Choosing moments to bound the energy of a square antiprism in the Hubbard model

The eight sites have one orbital each, and the 16 bonds are 1–2–…–8, 1–3, 1–7, 1–8, 2–4, 2–8, 3–5, 4–6, 5–7 and 6–8. The Hamiltonian is H = −t Σ hᵢⱼ + U Σ nᵢ↑nᵢ↓, where hᵢⱼ = Σσ (c†ᵢσ cⱼσ + h.c.) hops along a bond. Here t = −1 and U = 8, so energies are in units of |t|.

E₀ is the lowest energy of this finite lattice model with six electrons. Which of 11 families of constraints raise a lower bound on it most cheaply?

Bounds are rounded outwards (lower ones down, upper ones up), and in the table of candidates, shares between 1.5% and 2% are rounded down. Unless stated otherwise, gaps and percentages come from the printed numbers.

The one-electron levels are −2 (twice), −1.414 (twice), 0, 1.414 (twice) and 4, so six free electrons leave an open shell, with two in the two orbitals at −1.414, at a total of −10.83. With the interaction, the best determinant found, which breaks spin symmetry with |n↑ − n↓| up to 0.77, gives E₀ ≤ −6.2648, and a Lanczos vector of spin 0 over 3136 determinants gives E₀ ≤ −7.2631. Their difference, 0.9983, serves as the correlation energy.

A ground state makes the matrix ⟨A†B⟩ positive semidefinite for A, B in any list of operators, and has ⟨A†(Σnᵢ − 6)⟩ = 0, so the least ⟨H⟩ under these conditions is a lower bound. The first list has 1, cᵢσ, nᵢ, nᵢ↑nᵢ↓, cᵢ↑cᵢ↓, the spins Sᵢ and their adjoints. Averaging over spin rotations and the 16 permutations of the sites that preserve H leaves 26 unknown moments, and the bound is −10.8285, which up to rounding is no better than dropping the interaction. No state has the optimal moments found. They make site 1 empty, single and double with probabilities p₀ = 0.250, p₁ = 0.750 and p₂ = 0.000, for which Cauchy–Schwarz limits √(⟨h₁₂⟩² + ⟨h₁₃⟩² + ⟨h₁₇⟩² + ⟨h₁₈⟩²) to √(8p₁)(√p₀ + √p₂) = 1.22, yet they have √(0.354² + 1.000² + 1.000² + 0.354²) = 1.50.

At site 1 the equations of motion are
  [c₁↑, H] = c₂↑ + c₃↑ + c₇↑ + c₈↑ + 8n₁↓c₁↑,
  [n₁↓c₁↑, H] = 8n₁↓c₁↑ + (n₁↓c₂↑ − S⁻₁c₂↓ + c†₂↓c₁↑c₁↓) + (n₁↓c₃↑ − S⁻₁c₃↓ + c†₃↓c₁↑c₁↓) + (n₁↓c₇↑ − S⁻₁c₇↓ + c†₇↓c₁↑c₁↓) + (n₁↓c₈↑ − S⁻₁c₈↓ + c†₈↓c₁↑c₁↓).
They suggest some of these 11 candidates, each taken together with adjoints, spin-rotated images and i ↔ j:
- Hubbard operators: nᵢ↓cᵢ↑ on the 8 sites
- bond hops: c†ᵢσ cⱼσ′ on the 16 bonds
- bond pairs: cᵢσ cⱼσ′ on the 16 bonds
- spin-dressed electrons: Sᶻᵢcⱼ↑ + S⁻ᵢcⱼ↓ on the 16 bonds
- charge-dressed electrons: nᵢcⱼ↑ on the 16 bonds
- pair-dressed holes: c†ⱼ↓cᵢ↑cᵢ↓ on the 16 bonds
- assisted hops: Σσ (nᵢ,−σ − ½)c†ᵢσ cⱼσ on the 16 bonds
- distant spin dressings: Sᶻᵢcₖ↑ + S⁻ᵢcₖ↓ on the 12 pairs i, k two bonds apart
- distant charge dressings: nᵢcₖ↑ on the 12 pairs i, k two bonds apart
- three-site density matrices: ρ ⪰ 0 on the 32 connected triples
- stationarity conditions: ⟨[H, A†B]⟩ = 0, true of any eigenstate, for A and B of the form cᵢ↑ or nᵢ↓cᵢ↑

Each round tries every candidate left. The table gives the share of the remaining gap that it closes, and in brackets the moments that it adds. Of those that close at least 2% and a third of the round's largest share, the best per added moment is kept. A row ends when its family is kept. We stop after six rounds. Figures for sets whose bounds aren't printed use unrounded values.

candidate | round 1 | round 2 | round 3 | round 4 | round 5 | round 6
Hubbard operators | 47% (8)
bond hops | 38% (60) | 8% (58) | 0.1% (49) | 0.2% (42) | 1.5% (35) | 0% (33)
bond pairs | 3% (33) | 0% (31) | 0% (27) | 0% (27) | 0% (23) | 0% (23)
spin-dressed electrons | 0% (52) | 65% (57)
charge-dressed electrons | 0% (49) | 25% (54) | 6% (87) | 5% (99)
pair-dressed holes | 12% (48) | 7% (58) | 4% (90) | 3% (104) | 5% (137) | 7% (151)
assisted hops | 23% (109) | 14% (103) | 0.1% (100) | <0.1% (100) | 0.1% (84) | 0% (81)
distant spin dressings | 0% (34) | 7% (39) | 18% (63)
distant charge dressings | 0% (33) | 0.4% (38) | 1% (71) | 1.5% (77) | 8% (26)
three-site density matrices | 45% (160) | 33% (152) | 7% (125) | 5% (119) | 5% (97) | 4% (97)
stationarity conditions | 0% (4) | 0% (4) | 0% (4) | 0% (4) | 0% (4) | 0% (4)

round | added | moments | largest block | seconds for the kept set | E₀ ≥ | gap/correlation energy
1 | Hubbard operators | 34 | 4 | 0.04 | −9.1516 | 189%
2 | spin-dressed electrons | 91 | 12 | 0.09 | −7.9307 | 67%
3 | distant spin dressings | 154 | 18 | 0.2 | −7.8110 | 55%
4 | charge-dressed electrons | 253 | 26 | 0.6 | −7.7835 | 52%
5 | distant charge dressings | 279 | 30 | 1.1 | −7.7427 | 48%
6 | pair-dressed holes | 430 | 38 | 1.7 | −7.7114 | 45%

The spin-dressed electrons work together with the Hubbard operators: they raise the bound by under 0.001 in round 1, but by 1.2209 in round 2. Once the Hubbard operators are in, the gain from bond hops falls from 1.349 to 0.158. Leaving one family out of the final set multiplies its gap by 1.95 (Hubbard operators), 2.4 (spin-dressed electrons), 1.28 (distant spin dressings), 1.14 (charge-dressed electrons), 1.10 (distant charge dressings) and 1.07 (pair-dressed holes).

Here are some uncertified moments of the optima found, beside the symmetry-averaged trial state's. Spin correlations are left out where the energy needn't fix them yet.

moment | round 1 | round 2 | round 6 | trial state
⟨n₁↑n₁↓⟩ | 0.008 | 0.016 | 0.014 | 0.015
⟨h₁₂⟩ | −0.554 | −0.425 | −0.450 | −0.459
⟨h₁₃⟩ | −0.653 | −0.692 | −0.625 | −0.568
⟨S₁·S₂⟩ | – | 0.029 | 0.013 | 0.043
⟨S₁·S₃⟩ | – | −0.192 | −0.147 | −0.073

With the multipliers checked in interval arithmetic, the families kept give −7.7114 ≤ E₀ ≤ −7.2631. For other values of U, here is the bracket with the first list and Hubbard operators, and the share of it that one more family closes.

U | −8 | −2 | 1 | 2 | 4 | 16
E₀ ≤ | −27.666 | −13.901 | −9.912 | −9.166 | −8.132 | −6.739
E₀ ≥ | −28.872 | −14.545 | −10.306 | −9.964 | −9.551 | −8.871
bond hops | 0% | 0% | 0.3% | 3% | 6% | 11%
bond pairs | 0% | 0% | 0% | 0% | 0% | 0%
spin-dressed electrons | 15% | 23% | 54% | 56% | 58% | 69%
charge-dressed electrons | 60% | 40% | 20% | 20% | 21% | 30%
pair-dressed holes | 22% | 15% | 10% | 7% | 7% | 5%
assisted hops | 5% | 0% | 1% | 2% | 5% | 28%
distant spin dressings | 1% | 8% | 34% | 20% | 10% | 8%
distant charge dressings | 3% | 10% | 11% | 5% | 1% | 1%
three-site density matrices | 34% | 14% | 15% | 16% | 23% | 41%
stationarity conditions | 0% | 0% | 0% | 0% | 0% | 0%